First hole band in a continuum model of MoSe₂/WS₂ at 0°

Take a moiré period of 8.2 nm and a mass of 0.6 mₑ, rounded so that a wave p = (h, j), in reciprocal vectors 60° apart, costs 50|p|² = 50(h² + hj + j²) meV. Summing over g = (1, 0), (−1, 1), (0, −1), and with illustrative couplings, one valley's holes see −10 Σ cos(g·r + 45°). K is (1/3, 1/3). With bands E₁(k) ≤ E₂(k) ≤ …, bound the first one's width W and the gap Δ = min E₂ − max E₁.

Bounds not marked as approximate are rounded outwards (lower ones down, upper ones up), scaled squared distances up and margins down. Percentages and bounds on W and Δ come from the printed numbers.

The potential is at least −21.3, so H ≥ 50|p|² − 21.3. Using that on the waves beyond a cutoff, in the Schur complement, gives a lower matrix to set against Ritz's. At Γ and ±K, combine each wave with its turns by 120°, which takes (1, 0) to (−1, 1), and by 240°, weighted by 1, ωᵐ and ω²ᵐ, with ω = exp(2πi/3). H conserves this rotation index m, and the waves with |p|² ≤ 1/3 give these small matrices:

k | m | diagonal entry | lowest level ≤ | with more waves
Γ | 0 | 0 | 0 | [−2.6, −2.5]
Γ | 1 | – | – | [44.5, 44.6]
Γ | 2 | – | – | [44.5, 44.6]
K | 0 | 50/3 − 10 cos 45° ≈ 9.60 | 9.6 | [8.2, 8.3]
K | 1 | 50/3 − 10 cos 165° ≈ 26.33 | 26.4 | [23.7, 23.8]
K | 2 | 50/3 − 10 cos 285° ≈ 14.08 | 14.1 | [13.5, 13.6]

Time reversal gives −K the levels of K, with m = 1 and 2 exchanged. In the whole zone |k| ≤ 1/√3, and one lower matrix serves for all levels below 42 if the omitted waves lie higher:

waves | omitted waves at least | upper − lower for E₁ and E₂ at the corners
13 | 50(√4 − 1/√3)² − 21.3 ≈ 80 | up to about 0.69
19 | 50(√7 − 1/√3)² − 21.3 ≈ 193 | up to about 0.0038

The symmetry k → −k, the rotations and a mirror with complex conjugation leave 1/12 of the zone, a triangle with corners Γ = (0, 0), M = (1/2, 0) and K = (1/3, 1/3). Cut it into cells, and let μ ≤ E₁ be the lower matrix's least eigenvalue. For any point c, μ − 50|k − c|² is concave in k, so its least value at the corners bounds the whole cell. With rounded entries, four triangles give E₁ ≥ −2.7:

corners | μ there | c | 50 × squared distance to c | least difference
Γ, (1/4, 0), (1/12, 1/12) | −2.6, 0.2, −1.7 | (0.01, 0) | 0.1, 2.9, 1.0 | −2.7
(1/12, 1/12), (1/4, 0), (1/6, 1/6) | −1.7, 0.2, 1.1 | (1/12, 1/12) | 0, 1.1, 1.1 | −1.7
(1/6, 1/6), M, K | 1.1, 5.9, 8.2 | (1/6, 1/6) | 0, 4.2, 4.2 | 1.1
(1/4, 0), M, (1/6, 1/6) | 0.2, 5.9, 1.1 | (0.24, 0.01) | 0.1, 3.3, 1.0 | 0.1

From above, freeze each cell's lowest state at its centre. Its energy is convex in k, so the corners prove E₁ ≤ 10.4:

corners | frozen state's energy there
Γ, M, (1/6, 1/6) | −2.1, 8.9, 1.2
(1/6, 1/6), (1/3, 1/12), (1/4, 1/4) | 1.3, 3.8, 5.6
(1/4, 1/4), (1/3, 1/12), K | 5.5, 4.2, 10.4
(1/3, 1/12), M, K | 4.7, 6.6, 10.1

E₂ is bounded from below like E₁, after adding to the lower matrix a large multiple of the projector on the centre's lowest state, which has rank one. Conversely, E₁ ≤ −2.595 at Γ, E₁ ≥ 8.274 at K and E₂ ≤ 13.518 at K, so Δ ≤ 5.244 and W ≥ 10.869. The slack is the distance to that, as a share of it. Now bisect the worst cell repeatedly, each half keeping its parent's bound if that is better. Here the corner values and distances aren't rounded.

triangles, at most | min E₁ ≥ | max E₁ ≤ | min E₂ ≥ | W ≤ | slack | time
4 | −2.7 | 10.4 | 11.5 | 13.1 | 21% | 67 ms
16 | −2.61 | 8.39 | 13.09 | 11.00 | 1.2% | 0.2 s
64 | −2.603 | 8.278 | 13.516 | 10.881 | 0.11% | 0.9 s

So 10.869 ≤ W ≤ 10.881 and 5.238 ≤ Δ ≤ 5.244 meV. The band is isolated, with Δ/W ≥ 0.48, and has m = 0, 0 and 0 at Γ, K and −K.

As the amplitude varies from its 10 meV, these are the lowest state's m and the least margin by which it lies below the next:

amplitude | Γ | K | −K
2 | 0, by 48 | 0, by 0.93 | 0, by 0.93
6 | 0, by 45 | 0, by 2.9 | 0, by 2.9
20 | 0, by 40 | 0, by 11 | 0, by 11
60 | 0, by 57 | 0, by 42 | 0, by 42